The Neumann gap of a decomino

· · A · ·
· B C D E
F G H · ·
· I J · ·

With ∂ψ/∂n = 0 on the boundary of these 10 unit squares, the continuum −∇² has λ₁ = 0. Bound λ₂. How good are the upper bounds from its area and moments?

Bounds are rounded outwards (lower ones down, upper ones up). Widths and ratios come from the printed bounds.

Let m be the mean of ψ on a square. Over adjacent pairs, Σ(m − m′)² ≤ ∫|∇ψ|², and the variance within the squares is at most ∫|∇ψ|²/π². Adding the variances between and within them gives 1/λ₂ ≤ 1/a + 1/π², where a is the gap of the squares' graph Laplacian.

Dropping BG and IJ leaves a tree. Join every pair of squares by its path. By Cauchy–Schwarz, 10/a is at most the largest total length of the paths through one link.

link | smaller side | sizes | each side's summed distances to it | total length
CH | ABCDE | 5, 5 | 5, 6 | 5×5 + 5×5 + 5×6 = 80
GH | FGI | 3, 7 | 2, 11 | 3×7 + 7×2 + 3×11 = 68
CD | DE | 2, 8 | 1, 13 | 2×8 + 8×1 + 2×13 = 50
DE | E | 1, 9 | 0, 21 | 9 + 21 = 30
FG | F | 1, 9 | 0, 19 | 9 + 19 = 28
GI | I | 1, 9 | 0, 19 | 9 + 19 = 28
AC | A | 1, 9 | 0, 15 | 9 + 15 = 24
BC | B | 1, 9 | 0, 15 | 9 + 15 = 24
HJ | J | 1, 9 | 0, 15 | 9 + 15 = 24

So a ≥ 1/8 and λ₂ ≥ 0.123. The full Laplacian has the diagonal (1, 2, 4, 2, 1, 1, 4, 3, 2, 2). With 0.315 taken off it, the pivots are 0.685, 1.69, 1.63, 1.07, −0.248, 0.685, 1.76, 2.69, 1.04, 0.0041. Only E's is negative, so a > 0.315 and λ₂ ≥ 0.305. From above, try a bilinear ψ with these corner values:

  ·   ·   7   6   ·   ·
  ·  −3   2   8  19  24
−11  −7  −3   5  19  24
−11 −10  −8  −7   ·   ·
  · −11 −11 −10   ·   ·

Summed from A to J, ∫|∇ψ|² = (100 + 244 + 394 + 960 + 150 + 60 + 154 + 604 + 34 + 60)/6 = 460, ∫ψ² = (1228 + 394 + 520 + 6330 + 16716 + 3450 + 1840 + 670 + 3616 + 2946)/36 = 2095/2 and ∫ψ = 5/4. Without its mean, ψ gives λ₂ ≤ 0.440. On triangles of diameter h, Crouzeix–Raviart elements with Liu's correction, and conforming linear ones, give these lower and upper bounds:

h | edges | lower | upper | width/upper | time
1 | 69 | 0.340 | 0.442 | 23% | 9 ms
1/2 | 258 | 0.368 | 0.407 | 9.6% | 20 ms
1/4 | 996 | 0.379 | 0.395 | 4.1% | 20 ms
1/8 | 3912 | 0.3836 | 0.3894 | 1.5% | 0.1 s (also bounding λ₃ to λ₆)

From the picture's lower left corner, the centroid is (23/10, 19/10), the variances of x and y are 373/300 and 277/300, and their covariance is 19/50. So 3x + 2y, less its mean, gives λ₂ ≤ 0.669, which is 1.7 times the table's 0.3894. The disc of equal area (Szegő–Weinberger) gives 1.8412²π/10 ≤ 1.07, or 2.7 times.